Using the spin of an open shell in a 2-RDM bound: 9 electrons in 7 orbitals of the radical [N]=C(Cl)Cl

The radical CCl₂N (SMILES [N]=C(Cl)Cl, with its heavy atoms numbered from the left). It lies in the yz plane. Bond lengths in Å: N–C 1.21; C–Cl4 1.75. We keep 9 electrons in 7 delocalized ROHF/6-31G orbitals of the doublet, named by their main parts, and freeze the other 38. Filled in the mean field: 1 = σ(C–Cl4), 2 = sp(N), 3 = πx(N–C) + px(Cl3), 4 = πx(N–C) − px(Cl3). Half filled: 5 = py(N). Empty: 6 = πx*(N–C), 7 = σ*(C–Cl4).

H = Σ h_pq E_pq + ½ Σ (pq|rs)(E_pq E_rs − δ_qr E_ps), where E_pq = a_p†a_q + b_p†b_q, and a and b annihilate up and down electrons. Our bounds are for this finite model, defined by these rounded integrals, with h_pq = h_qp, (pq|rs) = (qp|rs) = (rs|pq) and all others zero. Repulsion integrals under 15 were replaced by their mean field. All energies are in millihartree.
h11 = −3494, h22 = −3799, h33 = −3290, h44 = −2893, h55 = −3586, h66 = −3306, h77 = −2715, h12 = 53, h15 = −222, h17 = −408, h25 = −3, h27 = −43, h34 = −520, h36 = −39, h46 = −271, h57 = 192
(11|11) = 604, (11|22) = 259, (11|33) = 331, (11|44) = 264, (11|55) = 300, (11|66) = 389, (11|77) = 537, (22|22) = 758, (22|33) = 352, (22|44) = 306, (22|55) = 595, (22|66) = 487, (22|77) = 275, (33|33) = 391, (33|44) = 361, (33|55) = 367, (33|66) = 420, (33|77) = 334, (44|44) = 390, (44|55) = 320, (44|66) = 341, (44|77) = 267, (55|55) = 607, (55|66) = 471, (55|77) = 313, (66|66) = 533, (66|77) = 399, (77|77) = 521
(15|15) = 21, (16|16) = 22, (17|17) = 133, (23|23) = 24, (24|24) = 23, (25|25) = 87, (26|26) = 57, (34|34) = 133, (36|36) = 103, (46|46) = 72, (56|56) = 16, (57|57) = 33, (67|67) = 21
(11|12) = 31, (11|15) = −32, (11|17) = 48, (11|34) = 62, (11|36) = −87, (11|46) = −34, (11|57) = 40, (22|12) = −51, (22|15) = 57, (22|17) = 32, (22|27) = 27, (22|34) = 147, (22|36) = 114, (22|46) = 136, (22|57) = −95, (33|15) = 24, (33|17) = 76, (33|34) = 36, (33|36) = −20, (33|57) = −20, (44|15) = 18, (44|17) = 48, (44|34) = −39, (44|57) = −21, (55|12) = −34, (55|15) = 57, (55|17) = 37, (55|27) = 17, (55|34) = 127, (55|36) = 80, (55|46) = 102, (55|57) = −83, (66|12) = −16, (66|15) = 35, (66|17) = 97, (66|27) = 16, (66|34) = 128, (66|46) = 42, (66|57) = −39, (77|12) = 23, (77|15) = −19, (77|17) = 58, (77|34) = 66, (77|36) = −82, (77|46) = −30, (77|57) = 33
(12|36) = −19, (12|46) = −17, (13|16) = −15, (13|67) = −15, (15|17) = 25, (15|34) = 19, (15|36) = 15, (15|46) = 16, (15|57) = −21, (16|67) = 18, (17|34) = 24, (17|36) = −44, (17|46) = −22, (17|57) = −15, (23|24) = 23, (23|26) = 35, (24|26) = 35, (25|27) = −24, (34|46) = 56, (34|57) = −20, (36|46) = 72, (36|57) = −34, (46|57) = −31

How cheaply can we narrow the window on the energy E of the lowest doublet, and how much comes from its spin alone? The variational 2-RDM (two-electron reduced density matrix) lower bound, or bootstrap, is a semidefinite program. Its unknowns are the one- and two-body moments (expectation values), and it minimizes ⟨H⟩ under conditions that the true state meets. The moments that it finds, the minimizer, need not be those of any state. They can be taken real, and averaged over spin rotations and the changes of orbitals' signs that leave H unchanged. For an open shell, averaging over rotations makes the program smaller but the bound weaker. We start with the sum rules ⟨N⟩ = 9, ⟨E_pq N⟩ = 9⟨E_pq⟩ and ⟨S²⟩ = ¾, and with ⟨O†O⟩ ≥ 0 for every O that removes two electrons (the P condition), adds two (Q) or moves one (G). Our plan from the start is to take the state with Sz = S in place of the average over rotations. In the first step we compare that with some cheap conditions, and then we set a target for the gap. At each later step we try further conditions, going on to larger ones, up to a limit, if none gains much. We shortlist them by their results, and from that list keep the cheapest that meets the target, or else the cheapest that gains at least three quarters as much as the best.

For orbital 1, say, α1 = a1†a1, β1 = b1†b1, α1′ = 1 − α1, n1 = E11, m1 = 2 − n1, q1 = n1 − 1, S1 is its spin, and z1, s1 and d1 project on zero, single and double occupation. A configuration lists the number of electrons in each orbital. The upper bound comes from a trial state, here the lowest doublet eigenvector, at −18262.84. Its main configurations, with their weights rounded down, are 2222100 94.6%, 2211120 1.5%, 2202120 1.0%, 2220120 0.74%, 0222102 0.64%, 1212111 0.21%. Numbers are computed in floating point unless they are called proved. Proved bounds are rounded outwards. Unproved energies and gains can be off by 1 in their last digit, as we round them so that they add up. Working uses the printed numbers, an expectation value given without working uses the unrounded moments, and a 0 may be a small number rounded.

Step 1. P, Q and G give −18273.51, which leaves a gap of 10.67. We show a few of the moments, rounded, in units of 10⁻⁴. We mostly pick ones that differ a lot from the trial state's, or that a test below depends on.
moment | meaning | trial state | minimizer
d7 | σ*(C–Cl4) doubly occupied | 72 | 119
m1n7 | holes in σ(C–Cl4) times electrons in σ*(C–Cl4) | 332 | 495
S3·S5 | spin correlation of orbital 3 and py(N) | 0 | 13
S5·S6 | spin correlation of py(N) and πx*(N–C) | 0 | 143
S5·S7 | spin correlation of py(N) and σ*(C–Cl4) | −10 | −119
E63E75 | electrons from orbital 3 to πx*(N–C) and from py(N) to σ*(C–Cl4) | 585 | 1092
E64E75 | electrons from orbital 4 to πx*(N–C) and from py(N) to σ*(C–Cl4) | 554 | 1069
Against the trial state, the minimizer changes the terms of H that move no electrons by +14.9. Among the others, it saves most on moving two electrons from orbital 3 and py(N) to πx*(N–C) and σ*(C–Cl4) (−3.5), then two electrons from orbital 4 and py(N) to πx*(N–C) and σ*(C–Cl4) (−3.2), then a pair from σ(C–Cl4) to σ*(C–Cl4) (−2.9).

In this step we search separately for inequalities that involve the total spin, and reserve up to two numbered tests for them, even if other kinds of test promise more. To find the other numbered tests, we scan thousands of simple inequalities and equations at the minimizer, and pick a few that it breaks, favouring short ones with a large estimated gain.

(1) While σ*(C–Cl4) holds one electron, the other orbitals have spin 0 or 1, to make ½ in all. Then S7·S = ½(S² + S7² − (S − S7)²) is ¾ or −¼. So S7·S ≥ −¼ s7.
⟨S7·S⟩ = ⟨¾ s7 + S1·S7 + S2·S7 + S3·S7 + S4·S7 + S5·S7 + S6·S7⟩ = ¾(79) + (−12) + (−5) + 8 + 0 + (−119) + (−6) ≈ −75
⟨¼ s7 + S7·S⟩ = ¼(79) + (−75) ≈ −55, which is impossible. The trial state gives 79.

(2) Let T = S5 + S7, the spin of py(N) and σ*(C–Cl4), and R = S − T. They must couple to spin ½, so T·S = ½(S² + T² − R²) is 0 if T² = 0, and otherwise has these ranges: T² = ¾, −¼ to ¾; T² = 2, −½ to 1. So T² − T·S ≥ 0.
⟨T·R⟩ = ⟨S1·S5 + S2·S5 + S3·S5 + S4·S5 + S5·S6 + S1·S7 + S2·S7 + S3·S7 + S4·S7 + S6·S7⟩ = −25 + 0 + 13 + 11 + 143 + (−12) + (−5) + 8 + 0 + (−6) = 127
With T·S = T² + T·R, ⟨T² − T·S⟩ = ⟨−T·R⟩ = −127, which is impossible. The trial state gives 23. Mixing in 127/150 ≈ 85% of the trial state would repair it, so alone it can close at most that much of the gap.

(3) An odd number of electrons in σ(C–Cl4), py(N) and σ*(C–Cl4) leaves a net spin. With Y = m1 − q5 − n7 and T = S1 + S5 + S7, Y + 2Tz is odd, so its square is at least 1, and averaging over rotations gives 3Y² + 4T² ≥ 3.
⟨Y²⟩ = ⟨1 + m1 + n7 + 2 z1 − s5 + 2 d7 − 2 m1q5 − 2 m1n7 + 2 q5n7⟩ = 10000 + 270 + 317 + 2(118) − 9851 + 2(119) − 2(49) − 2(495) + 2(−15) = 92
⟨T²⟩ = ⟨¾ s1 + ¾ s5 + ¾ s7 + 2 S1·S5 + 2 S1·S7 + 2 S5·S7⟩ = ¾(34) + ¾(9851) + ¾(79) + 2(−25) + 2(−12) + 2(−119) = 7161
⟨3Y² + 4T² − 3⟩ = 3(92) + 4(7161) − 30000 = −1080, which is impossible. The trial state gives 108.

Erdahl's T1 condition is ⟨O†O + OO†⟩ ≥ 0 for any sum O of products of three annihilators. The three-body terms cancel. T2 is like T1, but for products of a creator followed by two annihilators. Braces limit O to some orbitals. Three sets in braces give the orbitals for each of O's three factors. Doublet or quartet limits O to that spin. We can ask that a few orbitals have a positive reduced density matrix, with only the electron numbers and spins that the other orbitals can complete. Its higher moments are new unknowns, shared with any other condition on those orbitals.
A condition's cost is its number of Lagrange multipliers: one for an equation or inequality, and r(r + 1)/2 for each spin block with r rows, which makes 3724 for P, Q and G. Its least eigenvalue is that of its matrix at the current minimizer, in the moments' units, with a row for each distinct product of operators. Its gain is the rise in the bound when we add it and solve again. A density matrix has a row for each allowed state. Higher moments are chosen to make the least eigenvalue as large as possible, even where kept conditions share them.
Instead of averaging over rotations, we can take the member |ψ⟩ of the multiplet with Sz = S. Its up and down moments are then separate unknowns, the sum rules say that N↑ − 5, N↓ − 4 and S₊ = Σ a_p†b_p annihilate it, and each block has one change in Sz instead of one spin.
To search for good orbitals for a type of condition, we estimate the gains of many choices, solve with up to three of the most promising, and list the best. Other candidates may just take the orbitals of a numbered test. In all we solve with 16 conditions, and list 10.
condition | cost | least eigenvalue | gain
(3) alone | 1 | – | 0.94
(2) alone | 1 | – | 0.74
(1) for every choice of orbitals | 7 | – | 0.16
(2) for every choice of orbitals | 21 | – | 0.86
density matrix of {1,5,7} | 104 | −5.9 | 3.74
density matrix of {1,2,5,7} | 847 | −2.2 | 5.13
T1 on {1,2,5,6,7} | 875 | −59 | 2.34
T1 on {1,5,7}{5,6,7}{1,3,4,7} | 1126 | −117 | 3.93
quartet T2 on {1,3,5,6,7} | 1275 | −79 | 2.87
P, Q and G for Sz = S | 10675 | – | 7.06
Taking Sz = S gains most in this table, but we put a low cap on the others' cost. Adding all of T1 instead would gain 6.45 at a cost of 6958. As planned, we take Sz = S from now on, and the gap falls to 3.61. We set a target of 0.7.

Step 2. The unit is now 10⁻⁵.
moment | meaning | trial state | minimizer
m1n6 | holes in σ(C–Cl4) times electrons in πx*(N–C) | 523 | 1879
m1n7 | holes in σ(C–Cl4) times electrons in σ*(C–Cl4) | 3321 | 3955
α5 − β5 | spin density of py(N) | 99029 | 98207
α6 − β6 | spin density of πx*(N–C) | 14 | 579
E62² | a pair from sp(N) to πx*(N–C) | −7438 | −9535

The negative eigenvalues of the whole T1 matrix, over spin orbitals, add up to −8137 in those units, with most weight on products of the orbitals 167 (15%), 157 (8%), 177 (4%) and 137 (4%). Those of T2 add up to −47878, led by 1†17 (3%), 6†17 (2%), 1†16 (2%) and 2†17 (2%).

(4) In a doublet, the spins of σ(C–Cl4) and σ*(C–Cl4) are correlated equally along every axis, since 3 S1z S7z − S1·S7 has spin 2, which can't couple ½ to ½.
⟨3 S1z S7z − S1·S7⟩ = ⟨−½ α1′α7 + ½ β1′α7 + ½ α1′β7 + a1†b7†b1a7 − ½ β1′β7⟩ = −½(1021) + ½(1042) + ½(833) + 73 − ½(1059) = −29.5, which is impossible.

(5) X = β5 + β7 − β1′ takes integer values, so X(X − 1) ≥ 0.
⟨½X(X − 1)⟩ = ⟨β1′ − β1′β5 − β1′β7 + β5β7⟩ = 1265 − 654 − 1059 + 327 = −121, which is impossible. The trial state gives 15.8.

T2′ extends T2 by letting each of its two squares add its own single annihilators, on any of the same orbitals, to O. Spin-resolved P, Q and G count only the part of O|ψ⟩ whose spin equals its Sz = M ≥ 0. With O′ = [S₊, O] and O″ = [S₊, O′], its squared norm is ⟨O†O⟩ − ⟨O′†O′⟩/(2M + 2) + ⟨O″†O″⟩/(2(2M + 2)(2M + 3)). The quadrupole sum rules say that all two-body operators of spin 2 have zero expectation in a doublet.
We solve with 19 conditions, and list 12. From a long list like this one we also drop some at random, but never the best of all.
condition | cost | least eigenvalue | gain
(5) alone | 1 | – | 0.08
(5) for every choice of orbitals | 35 | – | 0.08
quadrupole sum rules | 231 | – | 0.29
T2′ on {5,7}†{1,5}{1,5,7} | 854 | −195 | 0.26
density matrices of {1,2,5}, {1,2,7}, {1,5,7} and {2,5,6} | 872 | – | 1.30
T2 on {1,5,7} | 1422 | −316 | 0.50
spin-resolved P | 1456 | −61 | 0.03
spin-resolved Q | 1456 | −139 | 0.09
T1 on {1,3,5,6,7} | 2660 | −265 | 0.64
T2′ on {1,5,6,7}†{1,7}{1,3,5} | 5970 | −340 | 0.75
spin-resolved G | 6076 | −148 | 0.39
T2 on {1,3,5,6,7}†{1,7}{1,5,6} | 7130 | −252 | 0.95
We keep the density matrices of {1,2,5}, {1,2,7}, {1,5,7} and {2,5,6}, and the gap falls to 2.31.

Step 3. The unit is now 10⁻⁴.
moment | meaning | trial state | minimizer
m1n7 | holes in σ(C–Cl4) times electrons in σ*(C–Cl4) | 332 | 378
n6n7 | electrons in πx*(N–C) times electrons in σ*(C–Cl4) | 78 | 183
α5 − β5 | spin density of py(N) | 9903 | 9858
α6 − β6 | spin density of πx*(N–C) | 1 | 24
E61E73 | electrons from σ(C–Cl4) to πx*(N–C) and from orbital 3 to σ*(C–Cl4) | −372 | −87

The negative eigenvalues of T1 add up to −431, led by 167 (14%), 157 (7%), 266 (5%) and 137 (5%). Those of T2 add up to −2655, led by 6†17 (4%), 1†16 (3%), 3†17 (3%) and 1†17 (3%).

(6) This tests the amplitude for moving two electrons from sp(N) to py(N) and σ*(C–Cl4) with the T2′ operators u = a2†a1a7, v = b1†b2a7, w = b5†a1b2 and x = β3′a1, writing (u,v) for ⟨u†v + vu†⟩.
(u,u) = ⟨α1α2′α7 + α1′α2α7′⟩ = ⟨α1′ − α1′α2′ − α1′α7 + α2′α7⟩ = 97 − 9 − 97 + 16 = 7
(v,v) = ⟨β1′β2α7 + β1β2′α7′⟩ = ⟨β2′ − β1′β2′ + β1′α7 − β2′α7⟩ = 38 − 11 + 103 − 17 = 113
(w,w) = ⟨α1β2β5′ + α1′β2′β5⟩ = ⟨1 − α1′ − β2′ − β5 + α1′β2′ + α1′β5 + β2′β5⟩ = 10000 − 97 − 38 − 62 + 10 + 14 + 23 = 9850
(x,x) = ⟨α1β3′ + α1′β3′⟩ = ⟨β3′⟩ = 217
(u,v) = ⟨a2†b2†b1a1⟩ = 4
(u,w) = ⟨a7†b5†b2a2⟩ = 356
(u,x) = ⟨−a7†a2β3′⟩ = 10
(v,w) = ⟨a7†b5†b1a1⟩ = −223
(v,x) = 0
(w,x) = ⟨−b5†b2β3′⟩ = 2
For O = 20u − 2v − w − x, (O,O) = 400(7) + 4(113) + 9850 + 217 − 80(4) − 40(356) − 40(10) + 4(−223) + 4(0) + 2(2) = −2529, which is impossible. The trial state gives 3029.

We solve with 18 conditions, and list 12.
condition | cost | least eigenvalue | gain
(6) with any coefficients | 10 | −8.2 | 0.06
quadrupole sum rules | 231 | – | 0.08
spin-resolved P | 1456 | −3.6 | 0.00
spin-resolved Q | 1456 | −3.2 | 0.02
T1 on {1,3,4,6,7} | 2660 | −15 | 0.19
spin-resolved G | 6076 | −5.2 | 0.10
T2 on {1,2,5,7} | 8432 | −12 | 0.23
T1 on {1,2,3,4,6,7} | 8610 | −21 | 0.43
T2 on {1,3,4,5,6,7}†{1,6,7}{1,3,6,7} | 17334 | −24 | 0.32
all of T1 | 23016 | −31 | 1.04
T2 on {1,3,4,6,7}†{1,3,6}{1,4,5,6,7} | 39950 | −34 | 0.62
T2′ on {1,3,4,6,7}†{5,6,7}{1,3,4,6,7} | 44666 | −39 | 1.02
We keep all of T1, and the gap falls to 1.27.

Step 4.
moment | meaning | trial state | minimizer
n7 | electrons in σ*(C–Cl4) | 248 | 270
n6n7 | electrons in πx*(N–C) times electrons in σ*(C–Cl4) | 78 | 115
α5 − β5 | spin density of py(N) | 9903 | 9876
α7 − β7 | spin density of σ*(C–Cl4) | 70 | 79
E71E63 | electrons from σ(C–Cl4) to σ*(C–Cl4) and from orbital 3 to πx*(N–C) | 915 | 1010
Against the trial state, the minimizer changes the terms of H that move no electrons by +3.09. Among the others, it saves most on moving two electrons from σ(C–Cl4) and orbital 3 to πx*(N–C) and σ*(C–Cl4) (−0.84), then two electrons from orbital 4 and py(N) to πx*(N–C) and σ*(C–Cl4) (−0.46), then a pair from orbital 3 to πx*(N–C) (−0.42).

The negative eigenvalues of T2 add up to −542, led by 6†36 (3%), 1†17 (3%), 6†67 (2%) and 6†46 (2%).

A triangle inequality says that the probabilities of an occupation pattern on three spin orbitals and of its opposite have a nonnegative sum.
condition | cost | least eigenvalue | gain
quadrupole sum rules | 231 | – | 0.06
spin-resolved P | 1456 | 1.7 | 0.00
all triangle inequalities | 1456 | 0.29 | 0.00
spin-resolved Q | 1456 | −0.65 | 0.00
spin-resolved G | 6076 | −1.7 | 0.04
T2 on {1,2,5,7} | 8432 | −3.3 | 0.04
T2′ on {1,3,4,6,7} | 36960 | −7.0 | 0.16
T2′ on {1,3,4,6,7}†{5,6,7}{1,3,4,6,7} | 44666 | −7.9 | 0.28
We keep T2′ on {1,3,4,6,7}†{5,6,7}{1,3,4,6,7}, and the gap falls to 0.99.

Step 5.
moment | meaning | trial state | minimizer
m2 | holes in sp(N) | 46 | 59
s5 | py(N) singly occupied | 9926 | 9912
α5 − β5 | spin density of py(N) | 9903 | 9879
α6 − β6 | spin density of πx*(N–C) | 1 | 9
E71E63 | electrons from σ(C–Cl4) to σ*(C–Cl4) and from orbital 3 to πx*(N–C) | 915 | 978

The negative eigenvalues of T2 add up to −293, led by 2†26 (4%), 6†36 (4%), 4†36 (3%) and 6†46 (3%).

The Brillouin conditions are ⟨[H, E_pq]⟩ = 0, which holds in any eigenstate.
condition | cost | least eigenvalue | gain
Brillouin conditions | 21 | – | 0.00
quadrupole sum rules | 231 | – | 0.03
spin-resolved Q | 1456 | −0.91 | 0.00
spin-resolved P | 1456 | −0.05 | 0.00
spin-resolved G | 6076 | −0.99 | 0.01
T2′ on {1,2,5,7}†{3,4,6}{1,2,3,4,6,7} | 31422 | −3.7 | 0.04
T2 on {1,2,5,6,7} | 33350 | −2.6 | 0.04
T2′ on {1,3,4,6,7} | 36960 | −2.0 | 0.04
We keep the quadrupole sum rules, and the gap falls to 0.96.

Step 6. The unit is now 10⁻⁵.
moment | meaning | trial state | minimizer
m2 | holes in sp(N) | 459 | 578
z2 | sp(N) empty | 217 | 262
α5 − β5 | spin density of py(N) | 99029 | 98809
α6 − β6 | spin density of πx*(N–C) | 14 | 76
E71E63 | electrons from σ(C–Cl4) to σ*(C–Cl4) and from orbital 3 to πx*(N–C) | 9146 | 9762

The negative eigenvalues of T2 add up to −2711, led by 2†26 (4%), 6†36 (4%), 4†36 (3%) and 6†46 (3%).

(7) This tests the amplitude for moving an electron from sp(N) to σ*(C–Cl4) with the T2 operators u = b2†a2b6 and v = b7†a2b6.
(u,u) = ⟨α2β2′β6 + α2′β2β6′⟩ = ⟨α2′ − α2′β2′ − α2′β6 + β2′β6⟩ = 267 − 262 − 199 + 201 = 7
(v,v) = ⟨α2β6β7′ + α2′β6′β7⟩ = ⟨β6 − α2′β6 + α2′β7 − β6β7⟩ = 3918 − 199 + 30 − 123 = 3626
(u,v) = ⟨b7†b2α2′ − b7†b2β6⟩ = 1 − (−263) = 264
For O = 15u − v, (O,O) = 225(7) + 3626 − 30(264) = −2719, which is impossible. The trial state gives 2352. So alone it can close at most 2719/5071 ≈ 54% of the gap.

condition | cost | least eigenvalue | gain
(7) alone | 1 | – | 0.00
(7) with any coefficients | 3 | −12 | 0.00
all triangle inequalities | 1456 | 4.7 | 0.00
spin-resolved Q | 1456 | −6.8 | 0.00
spin-resolved P | 1456 | 1.8 | 0.00
spin-resolved G | 6076 | −8.1 | 0.02
T2′ on {2,4}†{2,3,4}{1,2,4,5,6,7} | 12702 | −17 | 0.01
T2 on {1,2,5,6,7} | 33350 | −24 | 0.04
T2′ on {1,2,5,6,7} | 36960 | −42 | 0.07
We keep T2′ on {1,2,5,6,7}, and the gap falls to 0.89.

We stop here, at our limit of six steps.

The bound falls short of the target. All three spin-resolved conditions and the quadrupole sum rules, in place of our additions, would leave 2.91. Leaving out each addition in turn would lose 0.01, 0.15, 0.21, 0.02 and 0.07. For comparison, P, Q and G for Sz = S would leave 1.48 with all of T1 at a cost of 23016, or 0.07 with all of T2′ at a cost of 276276.

For the conditions that we kept, the Lagrange multipliers write H as a constant plus terms with nonnegative expectation values (a sum-of-squares certificate, too long to print). Rounding them and the trial state, checking in exact arithmetic and rounding the result outwards proves −18263.73 ≤ E ≤ −18262.83.
Evaluating the certificate in the trial state shows where the remaining gap is, rounded so as to add up: 0.07 in Q, 0.34 in G, 0.01 in the density matrices of {1,2,5}, {1,2,7}, {1,5,7} and {2,5,6}, 0.19 in all of T1, 0.21 in T2′ on {1,3,4,6,7}†{5,6,7}{1,3,4,6,7} and 0.07 in T2′ on {1,2,5,6,7}. The other conditions have under 0.01 each.